An electron and a repulsive charge in a spherical cavity with a harmonic potential: Temple and Lehmann bounds

In effective atomic units, H = −½∇² + 1/r + 0.0002r² acts in the 3D continuum region r < 10, with ψ = 0 at r = 10. Enclose E, the lowest level with ℓ = 1. Levels are counted within that sector.

Bounds, including intermediate ones, are rounded outwards (lower ones down, upper ones up). Gaps and percentages come from the printed numbers.

If E < ρ ≤ E₂, the second level, then (H − E)(H − ρ) ≥ 0. That gives Temple's E ≥ ⟨H⟩ − variance/(ρ − ⟨H⟩) whenever ⟨H⟩ < ρ. Since 1/r + 0.0002r² ≥ 0.12, and the second level without it is at least 0.2983, E₂ ≥ 0.4183. Rounding down, take ρ = 0.41.

Put r = 10x and write the radial function as r f(x). On 0 < x < 1,
  Hf = [−x f″ − 4f′ + (20 + 4x³)f]/(200x).
The measure is x⁴ dx, and f needs f(1) = 0. The first three basis functions are
  f₁ = 1 − x,  Hf₁ = (3/25)/x − 1/10 + (1/50)x² − (1/50)x³
  f₂ = x − x²,  Hf₂ = −(1/50)/x + 3/20 − (1/10)x + (1/50)x³ − (1/50)x⁴
  f₃ = x² − x³,  Hf₃ = −1/20 + (19/100)x − (1/10)x² + (1/50)x⁴ − (1/50)x⁵
i, j | ⟨fᵢ, fⱼ⟩ | ⟨fᵢ, Hfⱼ⟩ | ⟨Hfᵢ, Hfⱼ⟩
1, 1 | 1/105 | 173/63000 | 29233/34650000
1, 2 | 1/168 | 211/126000 | 69109/138600000
2, 2 | 1/252 | 1607/1386000 | 2789/7207200
1, 3 | 1/252 | 1541/1386000 | 51979/150150000
2, 3 | 1/360 | 2339/2772000 | 575923/1801800000
3, 3 | 1/495 | 593/900900 | 267583/900900000

Alone, f₁ has ⟨H⟩ = 173/600 ≈ 0.2883 and variance 0.005449. Subtracting 0.005449/0.1217 ≈ 0.0448 gives E ≥ 0.2435.
The 2×2 secular equation 412500ε² − 349900ε + 66291 = 0 has roots 0.28566 and 0.56259 (rounded up), so E ≤ 0.28566. Lehmann's vector, which maximizes the Temple bound, is near
  f = 10f₁ + f₂ = 10 − 9x − x²,
  Hf = (59/50)/x − 17/20 − (1/10)x + (1/5)x² − (9/50)x³ − (1/50)x⁴,
with ⟨H⟩ ≈ 0.28757 and variance 0.0053866. Subtracting 0.0053866/0.12243 ≈ 0.04400 gives E ≥ 0.2435.
The 3×3 secular equation ε³ − 1.823986ε² + 0.9849112ε − 0.1549101 ≈ 0 has roots 0.28093, 0.56217 and 0.98090 (rounded up), so E ≤ 0.28093. Lehmann's vector is near
  f = 4f₂ − 3f₃ = 4x − 7x² + 3x³,
  Hf = −(2/25)/x + 3/4 − (97/100)x + (3/10)x² + (2/25)x³ − (7/50)x⁴ + (3/50)x⁵,
with ⟨H⟩ = 4757/16900 ≈ 0.28148 and variance 2.939e-4. Subtracting 2.939e-4/0.1285 ≈ 0.00229 gives E ≥ 0.27919.

More polynomials close the gap, which is given relative to Δ = E₂ − E ≈ 0.246:
functions | Ritz upper | Temple with Ritz's vector | Lehmann lower | gap/Δ | seconds
1 | 0.289 | 0.243 | 0.243 | 0.19 | 0.002
2 | 0.286 | 0.236 | 0.243 | 0.17 | 0.003
3 | 0.2810 | 0.2779 | 0.2792 | 0.0073 | 0.003
4 | 0.28070 | 0.27950 | 0.28016 | 0.0022 | 0.005
6 | 0.2806623 | 0.2806554 | 0.2806594 | 1.2e-5 | 0.009
8 | 0.2806621390 | 0.2806621247 | 0.2806621339 | 2.1e-8 | 0.01

The lower bound that each floor gives, with three functions (the last is min Hψ/ψ for a polynomial with one node):
floor | ρ | Lehmann
potential's minimum | 0.4183 | 0.27934
local energy | 0.526 | 0.28037
At ρ = 0.41, raising the lower bound from 0.2792 to 0.2806621339 closes 81% of the 3-function gap.

The sector's lowest level of H + g/r is concave in g, with slope ⟨1/r⟩. Local-energy bounds put it above 0.29675 at g = 0.1, above 0.26441 at g = −0.1 and below 0.28067 at g = 0. The two chords give 0.1608 ≤ ⟨1/r⟩ ≤ 0.1626.